Two electrons in a cavity of radius 25, lowest ¹Pᵉ state: a lower bound from the local energy, built term by term

Electrons 1 and 2 move around a fixed centre. Their distances from it are a and b, and from each other u, and ∇ acts on the coordinates of both. A hard wall confines them to a ≤ 25 and b ≤ 25. E is the lowest level with orbital angular momentum 1 and even parity whose spatial wave function is symmetric in 1 and 2. In atomic units
  H = −∇²/2 + V, with V = 1/u.
A large variational calculation gives E ≈ 0.1112628 (computed). The task is to prove a lower bound without a basis set.

Use Hylleraas's coordinates s = a + b, t = a − b and u. Let p = ab, and let c = (a² + b² − u²)/(2ab) be the cosine of the angle at the centre. So V = 1/u, and the configurations are |t| ≤ u ≤ s, with a ≤ 25 and b ≤ 25. The Cartesian coordinates x₁, y₁, x₂, y₂ are measured from the centre. The lowest state with angular momentum 0 about the z axis is unique and has no nodes beyond those that its symmetry forces, so it is χ times a function of s, t and u that is even in t, where χ = (x₁y₂ − y₁x₂)st. As ∇²χ = 0, ∇²(χf) = χΔf, where Δf = ∇²f + 2∇χ·∇f/χ. Then
  |∇s|² = 2, |∇t|² = 2, |∇u|² = 2, ∇s·∇t = 0, ∇s·∇u = s(1 − c)/u, ∇t·∇u = t(1 + c)/u, Δs = 4/s + 4s/p, Δt = 4/t − 4t/p, Δu = 12/u.

The local energy of φ = χ exp(−S) is
  W = Hφ/φ = V + ΔS/2 − |∇S|²/2.
For any state ψ of this form, integration by parts gives ⟨ψ|H − W|ψ⟩ = ∫|∇ψ − ψ∇φ/φ|²/2 ≥ 0, so E ≥ inf W (Barta's inequality). Here S must be finite inside the region. It may have cusps, but no kink across a surface, which would add a delta function to W. W is concave in the coefficients of S, so optimizing them is a convex problem with one constraint for each configuration, and only a few constraints are active. Adding a multiple of f to S changes W at the rate Δf/2 − ∇S·∇f. It can raise the best bound by at most its coefficient times the sum of these rates, weighted by the active constraints' Lagrange multipliers. Limits are for ε → 0⁺. Where W diverges, the constraint is that its leading coefficient is not negative, and the rates are those of that coefficient. The rates use the printed coefficients. Multipliers and optimized values are only computed. The multipliers add up to 1, apart from those where W diverges, and negligible ones are left out. “Proved” means that W ≥ the bound, with its denominators cleared, was verified rigorously for all configurations by Bernstein subdivision. Proved bounds are rounded down, and the gaps and their percentages come from the bounds and E as printed.

Start with S = αu + β(ln(625 − a²) + ln(625 − b²)), for which
  W = (6α + 1)/u − α² − 5β/(625 − a²) − 2βa/(s(625 − a²)) − 2βa/(t(625 − a²)) − 2βa²/(625 − a²)² − 5β/(625 − b²) − 2βb/(s(625 − b²)) + 2βb/(t(625 − b²)) − 2βb²/(625 − b²)² − (−βa/(625 − a²) − βb/(625 − b²))² − (βb/(625 − b²) − βa/(625 − a²))² − αs(1 − c)(−βa/(625 − a²) − βb/(625 − b²))/u − αt(1 + c)(βb/(625 − b²) − βa/(625 − a²))/u.
With β = −1 and α = 0.04, E ≥ 0.074 is proved, which leaves a gap of 0.037 to the computed E.
At the optimum, the active constraints are:
  (1) s = 29, t = 0, u = 29 (in line on opposite sides of the centre): multiplier 1
  (2) s = 45 − ε, t = 5, u = 5 (electron 1 at the wall, in line on the same side of the centre): ε²W → −2β² − 2β, multiplier 0.014

Each new term comes from a scan of simple ones, with constants sized from the variational wave function. Every candidate in turn is added, with all the coefficients roughly optimized, and one is picked by how much of the gap it closes, with a penalty for a long Δf. The other candidates shown are sampled afterwards, favouring those that gain, but leaving out any that beat it or nearly tie. Pairs of the candidates shown are tried too, though some may be skipped. A pair is kept only if it looks clearly better than those tried that include the term picked and have no tiny coefficient. The search also tries dropping a term that it added earlier, or changing any constant in it. These tries are reported only when they are adopted.

Round 1. About 110 candidates are tried for a term γf, including these:
  f = su, Δf = 2s(7 − c)/u + 4u/s + 4su/p. It makes εW → 20γ at s = 5 + ε, t = 5, u = 5, so γ ≥ 0.
  f = a² + b², Δf = 28.
  f = ln(20 + s − u), Δf = 4/(s(20 + s − u)) − 12/(u(20 + s − u)) + 4s/(p(20 + s − u)) − 4/(20 + s − u)² + 2s(1 − c)/(u(20 + s − u)²). It makes εW → γ/5 at s = 5 + ε, t = 5, u = 5, so γ ≥ 0.
  f = u²/(s + u), Δf = 4(7s³ − 5s²u − 5st² + t²u)/(s(s + u)(s² − t²)). It makes εW → −γ at s = 5 + ε, t = 5, u = 5, so γ ≤ 0.
  f = u(s² + t²), Δf = 4(3s² + 3t² + 16u²)/u.
One more from the sample is left out, because its weighted sum of rates is unreliable.
With all the coefficients optimized again:
  f | rates at (1), (2) | weighted sum | best γ | bound
  su | 5.2, 0 | 5.2 | 0.0032 | 0.092
  a² + b² | 7.6, 0 | 7.6 | 0.0042 | 0.105
  ln(20 + s − u) | 0.0069, 0 | 0.0069 | 2.7 | 0.087
  u²/(s + u) | −0.041, 0 | −0.041 | −0.50 | 0.087
  u(s² + t²) | 550, 0 | 550 | 0.000042 | 0.096
Keep a² + b², so that S = αu + β(ln(625 − a²) + ln(625 − b²)) + γ(a² + b²).
With γ = 0.0042, β = −1 and α = −0.07, E ≥ 0.1047 is proved, which leaves a gap of 0.0066.
At the optimum, the active constraints are:
  (1) s = 34.6, t = 0, u = 25.4 (94° apart as seen from the centre): multiplier 1
  (2) s = 45 − ε, t = 5, u = 5 (electron 1 at the wall, in line on the same side of the centre): ε²W → −2β² − 2β, multiplier 0.011

Round 2. About 110 candidates are tried for a term δf, including these:
  f = a⁴ + b⁴, Δf = 22(s² + t²).
  f = s²t², Δf = 12s² + 12t².
  f = s³, Δf = 24s + 12s³/p. It makes εW → 300δ at s = 5 + ε, t = 5, u = 5, so δ ≥ 0.
  f = t²/(s + u), Δf = 4(3s³u − 5s²t² − 9st²u + t⁴)/(su(s + u)(s² − t²)). It makes εW → −5δ at s = 5 + ε, t = 5, u = 5, so δ ≤ 0.
  f = t²/(100 + s)³, Δf = 12/(100 + s)³ − 8t²/(p(100 + s)³) − 12t²/(s(100 + s)⁴) − 12st²/(p(100 + s)⁴) + 24t²/(100 + s)⁵. It makes εW → −4δ/108045 at s = 5 + ε, t = 5, u = 5, so δ ≤ 0.
One more from the sample is left out, because its weighted sum of rates is unreliable.
With all the coefficients optimized again:
  f | rates at (1), (2) | weighted sum | best δ | bound
  a⁴ + b⁴ | 4900, 0 | 4900 | 0.00000079 | 0.1080
  s²t² | 7200, 0 | 7200 | 0.00000038 | 0.1072
  s³ | −190, 0 | −190 | no gain (meaning under about 1% of what is left to gain)
  t²/(s + u) | 0.1, 0 | 0.1 | no gain
  t²/(100 + s)³ | 0.0000025, 0 | 0.0000025 | no gain
Keep a⁴ + b⁴, so that S = αu + β(ln(625 − a²) + ln(625 − b²)) + γ(a² + b²) + δ(a⁴ + b⁴).
With δ = 0.0000008, γ = 0.0038, β = −1 and α = −0.077, E ≥ 0.1079 is proved, which leaves a gap of 0.0034.
At the optimum, the active constraints are:
  (1) s = 24.3, t = 18, u = 24.3 (in line on opposite sides of the centre): multiplier 0.61
  (2) s = 33.7, t = 0, u = 22.3 (83° apart as seen from the centre): multiplier 0.39
  (3) s = 45 − ε, t = 5, u = 5 (electron 1 at the wall, in line on the same side of the centre): ε²W → −2β² − 2β, multiplier 0.0056

Round 3. About 110 candidates are tried for a term ηf, including these:
  f = su², Δf = 4s(8 − c) + 4u²/s + 4su²/p. It makes εW → 100η at s = 5 + ε, t = 5, u = 5, so η ≥ 0.
  f = ln(100 + s), Δf = 4/(s(100 + s)) + 4s/(p(100 + s)) − 2/(100 + s)². It makes εW → 4η/105 at s = 5 + ε, t = 5, u = 5, so η ≥ 0.
  f = t²/(100 + u)², Δf = 12/(100 + u)² − 8t²/(p(100 + u)²) − 8t²(4 + c)/(u(100 + u)³) + 12t²/(100 + u)⁴. It makes εW → −8η/2205 at s = 5 + ε, t = 5, u = 5, so η ≤ 0.
  f = u²/(100 + u), Δf = 28/(100 + u) − 20u/(100 + u)² + 4u²/(100 + u)³.
  f = t²/(s + u). It makes εW → −5η at s = 5 + ε, t = 5, u = 5, so η ≤ 0.
  f = t²/(200 + s + u), Δf = 12/(200 + s + u) − 8t²/(p(200 + s + u)) − 4t²/(s(200 + s + u)²) − 4t²(4 + c)/(u(200 + s + u)²) − 4st²/(p(200 + s + u)²) + 4st²(1 − c)/(u(200 + s + u)³) + 8t²/(200 + s + u)³. It makes εW → −85η/441 at s = 5 + ε, t = 5, u = 5, so η ≤ 0.
With all the coefficients optimized again:
  f | rates at (1), (2), (3) | weighted sum | best η | bound
  su² | 370, 240, 0 | 320 | 0.000015 | 0.1099
  ln(100 + s) | 0.0040, −0.00070, 0 | 0.0022 | 1.7 | 0.1081
  t²/(100 + u)² | −0.0018, 0.00040, 0 | −0.00094 | −4.1 | 0.1086
  u²/(100 + u) | −0.012, 0.045, 0 | 0.010 | 0.15 | 0.1091
  t²/(s + u) | −0.61, 0.11, 0 | −0.33 | −0.012 | 0.1085
  t²/(200 + s + u) | −0.11, 0.023, 0 | −0.058 | −0.069 | 0.1086
Keep su², so that S = αu + β(ln(625 − a²) + ln(625 − b²)) + γ(a² + b²) + δ(a⁴ + b⁴) + ηsu².
With η = 0.000015, δ = 0.000001, γ = 0.0034, β = −1 and α = −0.095, E ≥ 0.10986 is proved, which leaves a gap of 0.0014.

So far, S = −0.095u − (ln(625 − a²) + ln(625 − b²)) + 0.0034(a² + b²) + 0.000001(a⁴ + b⁴) + 0.000015su²
gives E ≥ 0.10986. The gap is 3.8% of the first one. Optimized, all the terms give 0.10989, and leaving out one that was added earlier would give:
  without a² + b²: 0.0928
  without a⁴ + b⁴: 0.1059

The search went further. Those steps are left out, as each gained little or was not proved, but they did lead to a better bound. The best one proved is E ≥ 0.11022, which leaves a gap of 0.0010, and comes from
  S = −0.1254u − (ln(625 − a²) + ln(625 − b²)) + 0.0035(a² + b²) + 0.00000106(a⁴ + b⁴) + 0.00001su² + 2 ln(2000 + u²) − 0.00000015t²u².